Kerr modes with frequency doubling on an open chain of three sites

The a are boson annihilation operators, with no limit on the numbers n = a†a. Enclose the lowest eigenvalue E₀ of
  (a) H = −8a₁†a₁ + a₂†a₂ − 8a₃†a₃ + 2a₁†²a₁² + a₂†²a₂² + a₃†²a₃² − (12a₁ + 2a₂ + 3a₃ + a₂†²a₁ + a₃†²a₂ + h.c.)
  (b) H = a₁†a₁ + a₂†a₂ + a₃†a₃ + a₁†²a₁² + a₂†²a₂² + a₃†²a₃² − (12a₁ + 12a₃ + a₂†²a₁ + a₃†²a₂ + h.c.)
  (c) H = a₁†a₁ + a₂†a₂ + a₃†a₃ + a₁†²a₁² + a₂†²a₂² + a₃†²a₃² − (3a₁ + 6a₂ + 3a₃ + 3a₂†²a₁ + 3a₃†²a₂ + h.c.)
  (d) H = 2a₁†a₁ + 2a₂†a₂ + 2a₃†a₃ + 2a₁†²a₁² + a₂†²a₂² + 2a₃†²a₃² − (12a₁ + 12a₃ + 4a₂†²a₁ + 4a₃†²a₂ + h.c.)

Bounds are rounded outwards (lower ones down, upper ones up). Percentages come from the rounded numbers as printed.

(a) With |A|² = A†A, put each term that changes the n's into a square:
  (1/2)|2a₁ − a₂²|² = 2a₁†a₁ + (1/2)a₂†²a₂² − (a₂†²a₁ + h.c.)
  (1/3)|3a₂ − a₃²|² = 3a₂†a₂ + (1/3)a₃†²a₃² − (a₃†²a₂ + h.c.)
  6|−2 + a₁|² = 24 + 6a₁†a₁ − (12a₁ + h.c.)
  |−2 + a₂|² = 4 + a₂†a₂ − (2a₂ + h.c.)
  |−3 + a₃|² = 9 + a₃†a₃ − (3a₃ + h.c.)
Since a†²a² = n(n − 1), what is left is −37 and a function of each whole number n:
  2n₁(n₁ − 1) − 16n₁ ≥ −40, at n₁ = 4
  (1/2)n₂(n₂ − 1) − 3n₂ ≥ −6, at n₂ = 3
  (2/3)n₃(n₃ − 1) − 9n₃ ≥ −35, at n₃ = 7
The squares are nonnegative, so adding all this gives E₀ ≥ −118.

For an upper bound, take coherent states with α = (2, 2, 2.5), which replace each a and a† by its α. Then ⟨H⟩ = −8·4 + 4 − 8·6.25 + 2·16 + 16 + 39.0625 − 24·2 − 4·2 − 6·2.5 − 2·8 − 2·12.5 = −102.9375.

Hence −118 ≤ E₀ ≤ −102.9375, a gap of 15% of the trial energy's depth below the vacuum (at 0).

(b) Take
  (1/12)|4a₁ − 3a₂²|² = (4/3)a₁†a₁ + (3/4)a₂†²a₂² − (a₂†²a₁ + h.c.)
  (1/2)|2a₂ − a₃²|² = 2a₂†a₂ + (1/2)a₃†²a₃² − (a₃†²a₂ + h.c.)
  6|−2 + a₁|² = 24 + 6a₁†a₁ − (12a₁ + h.c.)
  (4/7)|−7 + 3a₃|² = 28 + (36/7)a₃†a₃ − (12a₃ + h.c.)
What is left is −52 and
  n₁(n₁ − 1) − (19/3)n₁ ≥ −40/3, at n₁ = 4
  (1/4)n₂(n₂ − 1) − n₂ ≥ −3/2, at n₂ = 2
  (1/2)n₃(n₃ − 1) − (29/7)n₃ ≥ −75/7, at n₃ = 5
So E₀ ≥ −3257/42 ≥ −77.5477.

For an upper bound, take coherent states with α = (2, 1.5, 2). Then ⟨H⟩ = 4 + 2.25 + 4 + 16 + 5.0625 + 16 − 24·2 − 24·2 − 2·4.5 − 2·6 = −69.6875.

Hence −77.5477 ≤ E₀ ≤ −69.6875, a gap of 11% of the trial energy's depth below the vacuum (at 0).

(c) Take
  (3/4)|4a₁ − a₂²|² = 12a₁†a₁ + (3/4)a₂†²a₂² − (3a₂†²a₁ + h.c.)
  |3a₂ − a₃²|² = 9a₂†a₂ + a₃†²a₃² − (3a₃†²a₂ + h.c.)
  |−3 + a₁|² = 9 + a₁†a₁ − (3a₁ + h.c.)
  (3/2)|−4 + a₂|² = 24 + (3/2)a₂†a₂ − (6a₂ + h.c.)
  |−3 + a₃|² = 9 + a₃†a₃ − (3a₃ + h.c.)
What is left is −42 and
  n₁(n₁ − 1) − 12n₁ ≥ −42, at n₁ = 6
  (1/4)n₂(n₂ − 1) − (19/2)n₂ ≥ −95, at n₂ = 19
  nothing on site 3
So E₀ ≥ −179.

For an upper bound, take coherent states with α = (2.6, 3.6, 3.2). Then ⟨H⟩ = 6.76 + 12.96 + 10.24 + 45.6976 + 167.9616 + 104.8576 − 6·2.6 − 12·3.6 − 6·3.2 − 6·33.696 − 6·36.864 = −152.8832.

Hence −179 ≤ E₀ ≤ −152.8832, a gap of 17% of the trial energy's depth below the vacuum (at 0).

(d) Take
  (2/3)|6a₁ − a₂²|² = 24a₁†a₁ + (2/3)a₂†²a₂² − (4a₂†²a₁ + h.c.)
  (4/3)|3a₂ − a₃²|² = 12a₂†a₂ + (4/3)a₃†²a₃² − (4a₃†²a₂ + h.c.)
  (6/5)|−5 + 2a₁|² = 30 + (24/5)a₁†a₁ − (12a₁ + h.c.)
  6|−2 + a₃|² = 24 + 6a₃†a₃ − (12a₃ + h.c.)
What is left is −54 and
  2n₁(n₁ − 1) − (134/5)n₁ ≥ −518/5, at n₁ = 7
  (1/3)n₂(n₂ − 1) − 10n₂ ≥ −80, at n₂ = 15
  (2/3)n₃(n₃ − 1) − 4n₃ ≥ −8, at n₃ = 3
So E₀ ≥ −1228/5 = −245.6.

For an upper bound, take coherent states with α = (2.4, 3.6, 2.8). Then ⟨H⟩ = 2·5.76 + 2·12.96 + 2·7.84 + 2·33.1776 + 167.9616 + 2·61.4656 − 24·2.4 − 24·2.8 − 8·31.104 − 8·28.224 = −189.056.

Hence −245.6 ≤ E₀ ≤ −189.056, a gap of 30% of the trial energy's depth below the vacuum (at 0).